Does a sum of classical squares stay positive?

(a) On the line, with [x, p] = i, let H be the Weyl-ordered operator with the symbol h = (−x² + p² − 1)² + 4(x² − 1)². Prove or refute the claim H ≥ 0, and enclose E₀, the infimum of ⟨H⟩.
(b) As in (a), with h = (−x² + p² − 2)² + 4(x² − 1)².
(c) As in (a), with h = (−x² + p² − 3)² + 4(x² − 1)².

Bounds are rounded outwards (lower ones down, upper ones up). Gaps and percentages come from the rounded numbers as printed.

(a) Expanded, h = 5x⁴ − 2x²p² + p⁴ − 6x² − 2p² + 5. Weyl ordering turns x²p² into px²p − 1/2. So H = p⁴ − 2px²p − 2p² + 5x⁴ − 6x² + 6.

H is real, so take ψ real. Products are reduced by parts: ∫fψψ′ = −½∫f′ψ², ∫fψ′ψ″ = −½∫f′ψ′² and ∫fψψ″ = ∫(½f″ψ² − fψ′²).

The squares
  ‖ψ″ + x²ψ + ψ‖² = ⟨p⁴ − 2px²p − 2p² + x⁴ + 2x² + 3⟩
  4‖x²ψ − ψ‖² = ⟨4x⁴ − 8x² + 4⟩
add up to ⟨H + 1⟩, so E₀ ≥ −1.

Mixing xψ′ into the squares does better:
  ‖ψ″ + (67/30)x²ψ + (47/30)xψ′ + (19/30)ψ‖² = ⟨p⁴ − (1811/900)px²p − (17/6)p² + (4489/900)x⁴ − (6901/900)x² + 872/225⟩
  (11/900)‖x²ψ + (1/11)xψ′ + (17/11)ψ‖² = ⟨(1/9900)px²p + (11/900)x⁴ + (31/900)x² + 68/2475⟩
  (2/165)‖xψ′ + (1/2)ψ‖² = ⟨(2/165)px²p − 1/330⟩
  (5/6)‖ψ′ + (7/5)xψ‖² = ⟨(5/6)p² + (49/30)x² − 7/6⟩
These add up to ⟨H − 49/15⟩, so E₀ ≥ 49/15 > 3.26.

The state e^(−3x²/4) has ⟨p⁴⟩ = 27/16, ⟨px²p⟩ = 3/4, ⟨p²⟩ = 3/4, ⟨x⁴⟩ = 1/3 and ⟨x²⟩ = 1/3, so E₀ ≤ 27/16 − 3/2 − 3/2 + 5/3 − 2 + 6 = 209/48 < 4.36.

So 3.26 ≤ E₀ ≤ 4.36, a gap of 32% of |E₀|. Numerically (uncertified) E₀ ≈ 3.470. On the same scale the lower bounds −1.00 and 3.26 miss it by 129% and 6.1%, and the upper by 26%. The claim holds here. It can fail: the symbol x²p² gives px²p − 1/2, whose infimum is −1/4.

(b) Expanded, h = 5x⁴ − 2x²p² + p⁴ − 4x² − 4p² + 8. So H = p⁴ − 2px²p − 4p² + 5x⁴ − 4x² + 9.

The squares
  ‖ψ″ + x²ψ + 2ψ‖² = ⟨p⁴ − 2px²p − 4p² + x⁴ + 4x² + 6⟩
  4‖x²ψ − ψ‖² = ⟨4x⁴ − 8x² + 4⟩
add up to ⟨H + 1⟩, so E₀ ≥ −1.

Mixing xψ′ into the squares does better:
  ‖ψ″ + (67/30)x²ψ + (47/30)xψ′ + (13/10)ψ‖² = ⟨p⁴ − (1811/900)px²p − (25/6)p² + (4489/900)x⁴ − (469/100)x² + 103/25⟩
  (11/900)‖x²ψ + (1/11)xψ′ − (3/11)ψ‖² = ⟨(1/9900)px²p + (11/900)x⁴ − (1/100)x² + 1/825⟩
  (2/165)‖xψ′ − (1/4)ψ‖² = ⟨(2/165)px²p + 1/264⟩
  (1/6)‖ψ′ + 2xψ‖² = ⟨(1/6)p² + (2/3)x² − 1/3⟩
  (1/30)‖xψ‖² = ⟨(1/30)x²⟩
These add up to ⟨H − 125/24⟩, so E₀ ≥ 125/24 > 5.20.

The state e^(−x²) has ⟨p⁴⟩ = 3, ⟨px²p⟩ = 3/4, ⟨p²⟩ = 1, ⟨x⁴⟩ = 3/16 and ⟨x²⟩ = 1/4, so E₀ ≤ 3 − 3/2 − 4 + 15/16 − 1 + 9 = 103/16 < 6.44.

So 5.20 ≤ E₀ ≤ 6.44, a gap of 23% of |E₀|. Numerically (uncertified) E₀ ≈ 5.298. On the same scale the lower bounds −1.00 and 5.20 miss it by 119% and 1.8%, and the upper by 22%. The claim holds here.

(c) Expanded, h = 5x⁴ − 2x²p² + p⁴ − 2x² − 6p² + 13. So H = p⁴ − 2px²p − 6p² + 5x⁴ − 2x² + 14.

The squares
  ‖ψ″ + x²ψ + 3ψ‖² = ⟨p⁴ − 2px²p − 6p² + x⁴ + 6x² + 11⟩
  4‖x²ψ − ψ‖² = ⟨4x⁴ − 8x² + 4⟩
add up to ⟨H + 1⟩, so E₀ ≥ −1.

Mixing xψ′ into the squares does better:
  ‖ψ″ + (101/50)x²ψ + (7/5)xψ′ + (23/10)ψ‖² = ⟨p⁴ − (52/25)px²p − 6p² + (10201/2500)x⁴ + (101/125)x² + 611/100⟩
  (2299/2500)‖x²ψ + (630/2299)xψ′ − (135/121)ψ‖² = ⟨(3969/57475)px²p + (2299/2500)x⁴ − (351/125)x² + 17253/12100⟩
  (629/57475)‖xψ′ + (133/1258)ψ‖² = ⟨(629/57475)px²p − 315/304436⟩
These add up to ⟨H − 406659/62900⟩, so E₀ ≥ 406659/62900 > 6.46.

The state e^(−x²) has ⟨p⁴⟩ = 3, ⟨px²p⟩ = 3/4, ⟨p²⟩ = 1, ⟨x⁴⟩ = 3/16 and ⟨x²⟩ = 1/4, so E₀ ≤ 3 − 3/2 − 6 + 15/16 − 1/2 + 14 = 159/16 < 9.94.

So 6.46 ≤ E₀ ≤ 9.94, a gap of 50% of |E₀|. Numerically (uncertified) E₀ ≈ 6.968. On the same scale the lower bounds −1.00 and 6.46 miss it by 114% and 7.3%, and the upper by 43%. The claim holds here.